Lower bounds from spin-reflection positivity for the complete graph on 8 sites in the attractive Hubbard model

The eight sites have one orbital each, and the 28 bonds are 1–2–…–8, 1–3, 1–4, 1–5, 1–6, 1–7, 1–8, 2–4, 2–5, 2–6, 2–7, 2–8, 3–5, 3–6, 3–7, 3–8, 4–6, 4–7, 4–8, 5–7, 5–8 and 6–8. The Hamiltonian is H = −t Σ hᵢⱼ + U Σ nᵢ↑nᵢ↓, where hᵢⱼ = Σσ (c†ᵢσ cⱼσ + h.c.) hops along a bond. Here t = −1 and U = −8, so energies are in units of |t|.

E(N) is the lowest energy of this finite lattice model with N electrons. We certify E(8) and its even neighbours.

Bounds are rounded outwards (lower ones down, upper ones up, after a tiny safety margin that can shift even round values), unless marked ≈. Differences and percentages come from the printed numbers.

Every multiplet of 8 electrons has a state with four of each spin. Its amplitudes form a 70×70 matrix W, indexed by the up and down occupations a and b. H acts as L(W) = TW + WT + D∘W, where T is the one-body operator for four spinless fermions, ∘ multiplies entries and D(a, b) = −8a·b. So D is minus a Gram matrix.

Replacing a Hermitian W by |W| can't raise that term and changes no other, so some lowest state has W₀ ⪰ 0 (Lieb). If W ≻ 0 and L(W) ⪰ eW, then E(8) tr(W₀W) = tr(W₀L(W)) ≥ e tr(W₀W). This matrix form of Barta's bound needs only 70×70 factorizations for 4,900 amplitudes. The one-electron levels are −1 (seven times) and 7. W = 1 has L(W) = 2T − 32, so the lowest four give e ≈ 2×(−4.000) − 32 = −40.000. The best determinant found gives −35.40819 and a converged Lanczos vector −36.94427. Errors below are measured from the latter, as shares of the correlation energy between the two, 1.53608.

The matrix exp(−βT) is a number-projected BCS state, and multiplying its entries by exp(−gD), a Gutzwiller factor, keeps it positive. With tr W² = 1 and δ = 10⁻⁷ added to the diagonal, the largest e and the Rayleigh quotient bracket E(8) (a dash is below −100):

β | g = 0 | g = 0.05 | g = 0.1 | g = 0.2 | g = 0.3
0.1 | [−37.80, −36.30] | [−38.4, −35.3] | [−38.9, −34.4] | [−39.5, −33.1] | [−39.8, −32.5]
0.2 | [−39.9, −36.925] | [−37.54, −36.62] | [−38.2, −35.7] | [−39.1, −33.9] | [−39.6, −32.9]
0.3 | [−65, −36.58] | [−37.14, −36.909] | [−37.82, −36.27] | [−38.9, −34.3] | [−39.5, −33.1]
0.5 | [–, −36.14] | [−38.7, −36.9370] | [−37.59, −36.57] | [−38.7, −34.7] | [−39.4, −33.3]
1 | [–, −36.00] | [−40.3, −36.920] | [−37.53, −36.63] | [−38.7, −34.7] | [−39.4, −33.3]
2 | [–, −36.00] | [−40.3, −36.919] | [−37.52, −36.63] | [−38.7, −34.7] | [−39.4, −33.3]

The best lower bound here, at β = 0.3 and g = 0.05, errs by 13%, and the best upper bound, at β = 0.5 and g = 0.05, by 0.47%.

After 2 Lanczos steps, W's eigenvalues begin 0.165, 0.165, 0.165, 0.165 and 0.165. With δ = 10⁻⁷ it proves −36.94428 ≤ E(8) ≤ −36.94427, in <0.01 s. Other sectors go the same way.

N | size of W | free electrons | E(N) ≥ | E(N) ≤ | E(N) − E(N − 2)
2 | 8 | −2.000 | −9.3138 | −9.3137 | –
4 | 28 | −4.000 | −18.5831 | −18.5830 | [−9.2694, −9.2692]
6 | 56 | −6.000 | −27.7980 | −27.7979 | [−9.2150, −9.2148]
8 | 70 | −8.000 | −36.9443 | −36.9442 | [−9.1464, −9.1462]
10 | 56 | −10.000 | −46.0001 | −45.9999 | [−9.0559, −9.0556]
12 | 28 | −12.000 | −54.9283 | −54.9282 | [−8.9284, −8.9281]

So at N = 8 the next pair costs 0.0903 to 0.0908 more than the last, against 0.000 for free electrons.